Ground state of 5 particles with the Coulomb repulsion 1/r on a ring torus

5 identical classical particles lie on the torus (ρ − 3)² + z² = 1 (ρ is the distance from the z axis). Each of the 10 pairs adds v = 1/r, with r the straight-line distance. Enclose the lowest energy E₀ over all configurations.

Bounds are rounded outwards (lower ones down, upper ones up). Gaps come from the printed bounds.

The tangent in r² at r = 6.32 gives v ≥ 0.23734 − 0.0019808r² (rounded outwards). All points lie in a ball of squared radius 16, so Σ_pairs r² ≤ 400, and E₀ ≥ 1.581. A regular 5-gon at ρ = 4 has the distances 4.702, 7.608. Unrounded, they give v = 0.2126627, 0.1314328, so E₀ ≤ 1.720478.

The best of 600 numerical descents (point group D5h), with its particles grouped by place on the meridian, and with distances and energies from the unrounded positions:
particles | ρ | z | azimuths φ (°) | nearest r | Σv within
5 | 4 | 0 | 0 72 144 216 288 | 4.702 | 1.7204774
The total, verified and rounded up, gives E₀ ≤ 1.720478.

Let K(x, x′) = Σ_m K_m(s, s′) cos m(φ − φ′), s being the place on the meridian. If each K_m is a positive semidefinite form in a few functions of s, then Σ_ij K, with i = j included, is a sum of squares. Subtracting it and sharing the one-body terms among the pairs gives E₀ ≥ 10 min [v − 2K(x, x′) + W(x) + W(x′)] with W = −K(x, x)/4. With functions adapted to the trial configuration above, a semidefinite program picks K at sampled positions, and the minimum is then bounded rigorously on small cells that cover all positions. Its dual, the relaxed optimum, is a pair distribution that no configuration need have. The table gives its (uncertified) particle count and mean z. Gaps are relative to 5a|v′(a)| = 1.06, with a = 4.70 the median nearest distance.
functions for m = 0, 1, … | relaxed optimum | lower bound | gap | seconds
2 1 | 5 at ≈0 | 1.581 | 13% | 4.7
4 1 1 | 5 at ≈0 | 1.6911 | 2.8% | 4.8
4 3 2 1 1 | 5 at ≈0 | 1.720417 | 0.0058% | 4.6

A harmonic costs nothing on a thin ring where its own sum vanishes. On the trial's largest row, the unrounded angles give Σ_ij cos m(φ − φ′) = 0 for m = 1 to 4. Most of the best kernel's gap of 6.1×10⁻⁵ is lost in passing from sampled positions to whole cells.

In all, 1.720417 ≤ E₀ ≤ 1.720478, a gap of 0.0058% against the tangent's 13%.